Lowest energy at 5/2 flux quanta per cell in a rectangular lattice with plane group pg

A spinless charge in the infinite plane has H = (−i∇ − A)² + V, with

V = −0.4 C₁ + 0.2 C₂ + 0.1 C₃
C₁ = cos x
C₂ = sin x sin y
C₃ = sin 2x cos y

The coordinates are the phases bᵢ·r of the cell's reciprocal basis, so ∇² = ∂x² + 2∂y², with energies in units of ħ²b₁²/2m. Reciprocal vectors G = (h, j) have integer entries, and |G|² = h² + 2j². Lengths are in units of 1/b₁. The field B = curl A is uniform, and B times the cell's area is 2π × 5/2. Bound the bottom E₀ of the spectrum.

Bounds are rounded outwards (lower ones down, upper ones up) unless marked ≈, and the factors exp(−X/2) and √(1 − exp(−X)) below are rounded up. Percentages come from the printed numbers.

The cell's area is 4π²/√2, so B ≈ 0.5626977, and without V the Landau levels are (2n + 1)B. Term by term V ≥ −(0.4×1 + 0.2×1 + 0.1×1) = −0.7, and subdividing the cell proves V ≥ v = −0.479. Hence E₀ ≥ B + v ≥ 0.083. By the diamagnetic inequality, E₀ is also at least its value with no field, which plane waves put above −0.079. To mix the two, let K = (−i∇ − A)² ≥ B and write H = 0.9K + (0.1K + V). The bracket is at least the bottom of −0.1∇² + V, which plane waves put above −0.282. So E₀ ≥ 0.9B − 0.282 ≥ 0.224, better than either.

Let P project on the lowest Landau level. It turns a wave exp(iG·r) into exp(−X/2) times a unitary, with X = |G|²/2B. These are the waves of V and V²:

wave | G² | sum of coefficients' sizes ≤ | X | exp(−X/2) ≤
C₁ | 1 | 1 | 0.889 | 0.642
C₂ | 3 | 1 | 2.67 | 0.264
C₃ | 6 | 1 | 5.33 | 0.070
C₄ = sin x cos y | 3 | 1 | 2.67 | 0.264
C₅ = cos 2x | 4 | 1 | 3.55 | 0.170
C₆ = sin 2x sin y | 6 | 1 | 5.33 | 0.070
C₇ = cos 2y | 8 | 1 | 7.11 | 0.029
C₈ = cos x sin 2y | 9 | 1 | 8.00 | 0.019
C₉ = sin 3x cos y | 11 | 1 | 9.77 | 0.008
C₁₀ = cos 2x cos 2y | 12 | 1 | 10.7 | 0.005
C₁₁ = cos 4x | 16 | 1 | 14.2 | 0.001
C₁₂ = cos 3x sin 2y | 17 | 1 | 15.1 | 0.001
C₁₃ = cos 4x cos 2y | 24 | 1 | 21.3 | 0.001

So ‖PVP‖ ≤ 0.4×0.642 + 0.2×0.264 + 0.1×0.07 = 0.3166. Each wave leaks out of the level with amplitude √(1 − exp(−X)), so the squared coupling to higher levels is at most (0.4×0.768 + 0.2×0.965 + 0.1×0.998)² ≤ 0.360. It's also at most ‖PV²P‖, and
V² = 0.0925 − 0.04 C₄ + 0.07 C₅ − 0.08 C₆ − 0.0075 C₇ + 0.01 C₈ − 0.04 C₉ + 0.01 C₁₀ − 0.0025 C₁₁ − 0.01 C₁₂ − 0.0025 C₁₃
makes that at most 0.0925 + 0.04×0.264 + 0.07×0.17 + 0.08×0.07 + 0.0075×0.029 + 0.01×0.019 + 0.04×0.008 + 0.01×0.005 + 0.0025×0.001 + 0.01×0.001 + 0.0025×0.001 ≤ 0.122. The two blocks of H are at least B − 0.3166 ≥ 0.2460 and 3B + v ≥ 1.2090. The 2×2 matrix with that diagonal and squared coupling 0.122 gives E₀ ≥ 0.132, which is no improvement. From above, the level's Gaussian state damps each wave by exp(−X). Centred at (0, 0)π, where C₁ ≈ 1.00, C₂ ≈ 0 and C₃ ≈ 0, it gives E₀ ≤ 0.399.

The unitaries for (1, 0) and (0, 1) commute up to exp(±2πi × 2/5), so they reduce to 5×5 clock and shift matrices, times phases exp(iθ₁) and exp(iθ₂). Now let P keep N levels. At each θ, Ritz's method gives an upper bound. Any E < (2N + 1)B + v is a lower one if no eigenvalue falls below it on subtracting [PV²P − (PVP)²]/[(2N + 1)B + v − E] (Schur). The best state's energy is stationary in θ, so a grid of half-spacing δ misses it by at most ½Σ|V(G)|(|h| + |j|)²δ² ≈ 1.05δ², an allowance that the lower bounds include.

N | (2N + 1)B + v | E₀ ≥ | E₀ ≤ | width/(B − E₀) | allowance for θ | time
1 | 1.21 | 0.263 | 0.304 | 15% | 0.00014 | 0.5 s
2 | 2.33 | 0.284 | 0.302 | 6.6% | 0.00014 | 0.6 s
4 | 4.59 | 0.2895 | 0.2919 | 0.88% | 1.6×10⁻⁵ | 2.0 s
8 | 9.09 | 0.289998 | 0.290089 | 0.033% | 1.6×10⁻⁵ | 4.0 s
20 | 22.59 | 0.290007 | 0.290024 | 0.0062% | 1.6×10⁻⁵ | 18 s

So 0.290007 ≤ E₀ ≤ 0.290024, and the lattice lowers the energy by between 0.272673 and 0.272691. The lowest level's upper bound alone finds 95% of the proved 0.272673. At other fields:

flux quanta | B | E₀ | B − E₀
0 | 0 | [−0.079, −0.078] | [0.078, 0.079]
2 | 0.4502 | [0.197, 0.199] | [0.251, 0.254]
5/2 | 0.5626977 | [0.290007, 0.290024] | [0.272673, 0.272691]
6 | 1.3505 | [1.002, 1.004] | [0.346, 0.349]